Temple and Schur bounds for Mn₃ as a triangle

Site 1 is Mn³⁺ (s = 2); site 2 is Mn⁴⁺ (s = 3/2); site 3 is Mn²⁺ (s = 5/2). H = Σ J Sᵢ·Sⱼ over 3 bonds (model values, cm⁻¹):
J = 30 on 1–2
J = −5 on 2–3
J = 3 on 1–3
Bound E(S), the lowest energy of total spin S, and find the ground state's spin.

Bounds are rounded outwards (lower ones down, upper ones up), and the terms of Schur's sum are rounded up. Errors and differences come from the printed numbers.

With S(…) summing spins, H is H₀ = 30 S₁·S₂ + 3 S(1,2)·S₃ plus V = −8 S₂·S₃. If S(1,2) has spin a, H₀ has Kambe's levels ε = 13.5 a(a+1) + 1.5 S(S+1) − 159.375. Also −8 S₂·S₃ ≥ −8×(3/2)×(5/2) = −30.

By Weyl, a sector's nth level is at least its nth ε − 30; ρ is this bound for n = 2. Its first Kambe state has ⟨H⟩ = η ≥ E, where each bond of V adds J × projection factors × the dot product of the groups it joins. V's squared elements w to other states follow from 6j symbols, and only nonzero ones are listed. Temple gives E ≥ η − Σw/(ρ − η) if η < ρ. The Schur complement gives E ≥ L if L < ρ and Σ w/(ε − 30 − L) ≤ η − L.

S = 2, 4 multiplets: a = 1/2 at ε = −140.25, 3/2 at −99.75, 5/2 at −32.25, 7/2 at 62.25.
  η = −140.25 − 8×(−1)×(−7/4) = −154.25, and ρ = −129.75.
  To a = 3/2 at −99.75: w = 8²×7 = 448
  Temple: E ≥ −154.25 − 448/24.5 ≥ −172.54, worse than Weyl's −170.25.
  Schur: L = −166.46 works, as 448/36.71 ≤ 12.204 ≤ 12.21.

S = 3, 4 multiplets: a = 1/2 at ε = −131.25, 3/2 at −90.75, 5/2 at −23.25, 7/2 at 71.25.
  η = −131.25 − 8×(−1)×(5/4) = −121.25, and ρ = −120.75.
  To a = 3/2 at −90.75: w = 8²×10 = 640
  Temple: E ≥ −121.25 − 640/0.5 ≥ −1401.25, worse than Weyl's −161.25.
  Schur: L = −146.3 works, as 640/25.55 ≤ 25.049 ≤ 25.05.

S = 1, 3 multiplets: a = 3/2 at ε = −105.75, 5/2 at −38.25, 7/2 at 56.25.
  η = −105.75 − 8×(1/5)×(−21/4) = −97.35, and ρ = −68.25.
  To a = 5/2 at −38.25: w = 8²×49/25 = 125.44
  Temple: E ≥ −97.35 − 125.44/29.1 ≥ −101.67.
  Schur: L = −101.17 works, as 125.44/32.92 ≤ 3.811 ≤ 3.82.

Diagonalization certifies −161.2027 ≤ E(2) ≤ −161.2026. Errors from that upper end, relative to η − E ≈ −154.25 + 161.2026 = 6.9526, with Schur and Ritz keeping the lowest Kambe states exactly:
  Weyl: ≥ −170.25 (130%)
  Temple: ≥ −172.54 (163%)
  1 state: ≥ −166.46 (76%), ≤ −154.25 (100%)
  2 states: ≥ −161.31 (1.5%), ≤ −160.99 (3.1%)
  3 states: ≥ −161.2030 (<0.01%), ≤ −161.2018 (0.012%)
Second-order perturbation theory, −154.25 − 448/40.5 ≈ −165.31, is too low by 59% of η − E.

For other spins Weyl gives E(4) ≥ −108.75 from a = 3/2, E(0) ≥ −71.25 from a = 5/2, E(5) ≥ −26.25 from a = 5/2, and no less for the rest. So S = 2 is lowest, by between −146.3 + 161.2026 = 14.9026 and −121.25 + 161.2027 = 39.9527 cm⁻¹.